Heat-bath dynamics of sequences of 4 letters with forbidden neighbours

Each site of an infinite chain holds one of a, b, c, d. There may be no string dc. All allowed configurations have equal weight. At rate 1 each site is redrawn given all the others. Bound the generator's gap Δ in equilibrium.

All bounds are rounded outwards (lower ones down, upper ones up). The percentage width comes from the printed bounds.

Minus the generator is H = Σhᵢ, with projectors hᵢ = 1 − (conditional average over site i). In each context, with a dot for that site, the odds of a:b:c:d are
1:1:1:1 in a·a a·b a·d b·a b·b b·d c·a c·b c·d
1:1:1:0 in a·c b·c c·c
1:1:0:1 in d·a d·b d·d
1:1:0:0 in d·c
The moves connect all fillings of 2 or more sites, so only constants are invariant.

Path coupling gives Δ ≥ κ if a one-site difference between two copies always heals faster, by κ, than it spreads. The same update rule extends to forbidden configurations, so the copies may pass through those. The difference heals at rate 1, and spreads at the total variation by which it shifts a neighbour's law. When the site beyond is a, b, c, d, that is:
difference | left | right | worst total
a/b | 0, 0, 0, 0 | 0, 0, 0, 0 | 0
a/c | 1/4, 1/4, 1/4, 1/3 | 0, 0, 0, 0 | 1/3
a/d | 0, 0, 0, 0 | 1/4, 1/4, 1/3, 1/4 | 1/3
b/c | 1/4, 1/4, 1/4, 1/3 | 0, 0, 0, 0 | 1/3
b/d | 0, 0, 0, 0 | 1/4, 1/4, 1/3, 1/4 | 1/3
c/d | 1/4, 1/4, 1/4, 1/3 | 1/4, 1/4, 1/3, 1/4 | 2/3
So κ = 1 − 2/3 = 1/3.

On 2 free sites (in parentheses) between fixed ones, the nonzero blocks of H are
a(15 fillings, from aa)a (and 8 more with this spectrum): eigenvalues 0, 3/4, 1 (×4), 5/4, 2 (×8)
a(11 fillings, from aa)c (and 5 more with this spectrum): characteristic polynomial x(x − 1)³(x − 2)⁵(12x² − 24x + 11), eigenvalues 0, (6 − √3)/6, 1 (×3), (6 + √3)/6, 2 (×5)
d(aa,ab,ac,ba,bb,bc,da,db)c: [[8,−2,−2,−2,0,0,−2,0], [−2,8,−2,0,−2,0,0,−2], [−2,−2,7,0,0,−3,0,0], [−2,0,0,8,−2,−2,−2,0], [0,−2,0,−2,8,−2,0,−2], [0,0,−3,−2,−2,7,0,0], [−2,0,0,−2,0,0,7,−3], [0,−2,0,0,−2,0,−3,7]]/6, eigenvalues 0, 2/3, 1 (×2), 4/3, 2 (×3)

A short certificate, checked exactly, is M = {h₁,h₂} + ΣᵢΣ_P aᵢ(P) Pᵢ ≥ 0, where h = ΣP, with one projector P for each context:
context | a₁, a₂ | 1 − Σa
a·a, a·b, a·d, b·a, b·b, b·d, c·a, c·b, c·d | 1/4, 1/4 | 1/2
a·c, b·c, c·c | 0, 1/2 | 1/2
d·a, d·b, d·c, d·d | 1/2, 0 | 1/2
The anticommutators have total weight 1 at distance 1, as in H², and farther terms commute and have products ≥ 0. So the translates of M add up to at most H² − (1/2)H, and Δ ≥ 1/2.

The transfer matrix on a, b, c, d is [[1,1,1,1], [1,1,1,1], [1,1,1,1], [1,1,0,1]]. From x²(x² − 4x + 1) = 0 its top eigenvalue is 2 + √3, with left vector (1, 1, 0.7321, 1) and right (1, 1, 1, 0.7321). Unrounded, these give P(aa) = 0.0774, P(ab) = 0.0774, P(ac) = 0.0774, P(ad) = 0.0566, P(ba) = 0.0774, P(bb) = 0.0774, P(bc) = 0.0774, P(bd) = 0.0566, P(ca) = 0.0566, P(cb) = 0.0566, P(cc) = 0.0566, P(cd) = 0.0415, P(da) = 0.0774, P(db) = 0.0774, P(dd) = 0.0566, which add up to 1 before rounding.

Upper bounds. A test function Σₓe^(ikx)uₓ gives Δ ≤ f/S, its Dirichlet form over its variance, per site. Below, [w] is 1 where the string w occurs and 0 elsewhere. For u = [c] − [d] at k = 0, f sums probability × rate × |change|² over one direction of each move that contributes: (c→a)a 0.0566 × 1/4 × 1; (c→a)b 0.0566 × 1/4 × 1; (c→a)c 0.0566 × 1/3 × 1; (c→a)d 0.0415 × 1/4 × 1; (c→b)a 0.0566 × 1/4 × 1; (c→b)b 0.0566 × 1/4 × 1; (c→b)c 0.0566 × 1/3 × 1; (c→b)d 0.0415 × 1/4 × 1; a(d→a) 0.0566 × 1/4 × 1; a(d→b) 0.0566 × 1/4 × 1; a(d→c) 0.0566 × 1/4 × 4; b(d→a) 0.0566 × 1/4 × 1; b(d→b) 0.0566 × 1/4 × 1; b(d→c) 0.0566 × 1/4 × 4; c(d→a) 0.0415 × 1/4 × 1; c(d→b) 0.0415 × 1/4 × 1; c(d→c) 0.0415 × 1/4 × 4; d(d→a) 0.0566 × 1/3 × 1; d(d→b) 0.0566 × 1/3 × 1. S is the Fourier sum of the covariances at all distances, and both come from unrounded values. The best few distinct bounds from each length of string, with k the best multiple of π/2 or π/3 for each u:
u | mean | covariance at distance 0, 1, … | k | S | f | Δ ≤
[a] | 0.289 | 0.205, −0.00598, −0.000430 | π | 0.2165 | 0.2019 | 0.933
[c] | 0.211 | 0.167, 0.0120, 0.000859 | 0 | 0.19245 | 0.15377 | 0.800
[a] − [c] | 0.0774 | 0.494, −0.00598, −0.000430 | π | 0.5052 | 0.4708 | 0.932
[c] − [d] | 0 | 0.423, 0.0718, 0.00515 | 0 | 0.5774 | 0.3849 | 0.667
[ac] | 0.0774 | 0.0714, −0.00598, −0.000430 | 2π/3 | 0.07772 | 0.1113 | 1.44
[cc] | 0.0566 | 0.0534, 0.0120, 0.000859 | 0 | 0.0792 | 0.0992 | 1.26
Optimizing u on 2, 3, 4 sites (11, 41, 153 parameters, 0.1 s) gives Δ ≤ 0.666667, 0.666667, 0.666667 at k = 0.

Lower bounds. Let εₘ be the least nonzero level of m consecutive terms with the worst fixed boundary. Terms more than 1 apart commute, so their products are ≥ 0, and ‖h‖ ≤ 1. Squaring the block and adding its translates, as Knabe did, then gives Δ ≥ (mεₘ − 1)/(m − 1). Gosset and Mozgunov's weights j(m + 1 − j) on the terms give (25/21)(ε₄ − 1/5) at m = 4. More flexibly, a semidefinite program makes Σᵢⱼhᵢhⱼ/(m − |i − j|) − γΣhᵢ/m + Y⊗1 − 1⊗Y ≥ 0 on the block, where Y acts on the excited states of m − 1 terms, within each class of strings that they connect. Over all translates Y cancels and only distant products are missing, so H² ≥ γH and Δ ≥ γ.
m | largest matrix | εₘ ≥ | that boundary | Knabe | Gosset–Mozgunov | unknowns in Y | γ | seconds
2 | 15 | 2/3 | d…c | 1/3 | 1/3 | 73 | 0.666666 | 0.09
3 | 56 | 2/3 | d…c | 1/2 | 0.509 | – | not run | 0.01
4 | 209 | 0.666666 | d…c | 0.555 | 0.555 | – | not run | 0.2

What mattered at m = 2. Each version of that inequality is limited by a worst block state (uncertified), whose products at distance 0, 1, … add up to about the best γ, in units of its energy.
version | % of its energy in the leading contexts | products by distance | γ
Y = 0 | a·c: 25, b·c: 25, d·a: 25, d·b: 25 | 1.000, −0.667 | 0.333
full | a·a: 11, a·b: 11, b·a: 11, b·b: 11, the rest: 56 | 1.000, −0.333 | 0.666666

So 0.666666 ≤ Δ ≤ 0.666667, a width of under 0.001% of the upper bound.